12 repelling beads joined by 11 springs into a tree

Classical beads a to l move in three dimensions. Each of the springs ab, bc, bk, bl, cd, de, di, dj, ef, eg, eh has the energy r²/2, and each of the 66 pairs of beads adds 1/r, r being their distance. Springs can cross. Enclose the lowest energy E₀.

Bounds are rounded outwards (lower ones down, upper ones up), the best c down, and energies in other dimensions up. Unless stated otherwise, gaps come from the printed bounds, and shares of the gap are rounded so that they add up.

For any w > 0, 1/r ≥ m(w) − wr²/2 with m = (3/2)w^(1/3), and equality at w = 1/r³. Giving each pair a weight w leaves Σ m(w) plus a quadratic form in the positions, with the matrix Ω = L − L(w), where L is the springs' graph Laplacian and L(w) that of the weights. So Ω ⪰ 0 proves E₀ ≥ Σ m(w).

Equal weights. The degrees are 1, 4, 2, 4, 4, 1, 1, 1, 1, 1, 1, 1, and det(λ − L) = λ(λ − 1)⁵(λ − 4)(λ⁵ − 13λ⁴ + 54λ³ − 76λ² + 31λ − 3). Its lowest nonzero root, 0.1405, must cover the eigenvalue 12w of L(w), so w = 0.0117 (rounded down) and E₀ ≥ 22.47.

Paths. There are 11, 19, 15, 12, 9 pairs at graph distances D = 1, 2, 3, 4, 5. Try w = c/D³. By Cauchy–Schwarz a pair's r² is at most D times the sum of r² along a shortest path, so it loads each spring there by c/D², shared equally among such paths. The loads, divided by c, are
de: 1 + 6/4 + 10/9 + 6/16 + 9/25 = 4.3461
cd: 1 + 4/4 + 9/9 + 12/16 + 9/25 = 4.11
bc: 1 + 4/4 + 6/9 + 12/16 + 9/25 = 3.7767
di dj: 1 + 3/4 + 4/9 + 3/16 = 2.3819
ef eg eh: 1 + 3/4 + 3/9 + 1/16 + 3/25 = 2.2658
ab bk bl: 1 + 3/4 + 1/9 + 3/16 + 3/25 = 2.1686
Loads up to 1 keep Ω ⪰ 0, so c ≈ 0.2301. The unrounded c gives m ≈ 0.9192, 0.4596, 0.3064, 0.2298, 0.1838 and E₀ ≥ 27.85. Testing Ω directly allows c = 0.32, for 31.08.

Free weights. E is convex in the Gram matrix of the beads, so its minimum in 11 dimensions is easy to find, and its unrounded distances give the best w, here rounded down.
pairs | D | r | w | m | r in 3D
ab bk bl | 1 | 1.289 | 0.467 | 1.1638 | 1.29
bc | 1 | 1.723 | 0.195 | 0.8698 | 1.73
cd | 1 | 1.814 | 0.167 | 0.8260 | 1.82
de | 1 | 1.928 | 0.139 | 0.7770 | 1.94
di dj | 1 | 1.268 | 0.49 | 1.1826 | 1.26
ef eg eh | 1 | 1.312 | 0.442 | 1.1426 | 1.31–1.32
ac ck cl | 2 | 2.633 | 0.0547 | 0.5694 | 2.63–2.64
ak al kl | 2 | 1.908 | 0.144 | 0.7862 | 1.90–1.91
bd | 2 | 3.537 | 0.0226 | 0.4241 | 3.54
ce | 2 | 3.570 | 0.0219 | 0.4197 | 3.60
ci cj | 2 | 2.365 | 0.0756 | 0.6343 | 2.35
df dg dh | 2 | 2.866 | 0.0424 | 0.5231 | 2.88–2.89
ei ej | 2 | 2.526 | 0.062 | 0.5937 | 2.53
fg fh gh | 2 | 1.902 | 0.145 | 0.7880 | 1.88–1.89
ij | 2 | 2.010 | 0.123 | 0.7460 | 2.01
ad dk dl | 3 | 4.348 | 0.0121 | 0.3444 | 4.34–4.36
be | 3 | 5.249 | 0.00691 | 0.2857 | 5.28
bi bj | 3 | 3.921 | 0.0165 | 0.3819 | 3.91
cf cg ch | 3 | 4.405 | 0.0116 | 0.3396 | 4.31–4.69
fi fj gi gj hi hj | 3 | 3.354 | 0.0265 | 0.4472 | 3.14–3.74
ae ek el | 4 | 6.009 | 0.0046 | 0.2495 | 5.95–6.22
ai aj ik il jk jl | 4 | 4.688 | 0.0097 | 0.3199 | 4.48–4.96
bf bg bh | 4 | 6.026 | 0.00457 | 0.2489 | 5.89–6.41
af ag ah fk fl gk gl hk hl | 5 | 6.760 | 0.00323 | 0.2217 | 6.32–7.23
Ω has the diagonal 0.145, 2.328, 1.266, 2.528, 2.368, 0.147, 0.147, 0.147, 0.124, 0.124, 0.145, 0.145, and exact elimination finds only the positive pivots 0.145, 0.362, 0.240, 0.319, 0.883, 0.001, 0.001, 0.0007, 0.0008, 0.0004, 0.0003. So E₀ ≥ 34.997. Weights of 14 digits (0.02 s) give 35.016, and with the best of 150 descents in 3D,
35.016 ≤ E₀ ≤ 35.047.

Relative to the upper bound, the gap is 36% with equal weights, 21% with paths, 11% with the best c and 0.088% with free weights. The relaxed optimum spans 7 dimensions (numerically), with Σx² = 81.5, 4.65, 2.02, 1.82, 1.82, 1.81, 1.81 along its principal axes. The trial has Σx² = 82.8, 7.75, 5.62. Of the gap, from unrounded values, 0.4% is the quadratic form Ω, and the tangents lose 99.6%, led by the rows of fi (57.2%), af (16.3%) and ai (13.1%). The best energies found in 1D (41.597) and in 2D (35.495) obey the same bound.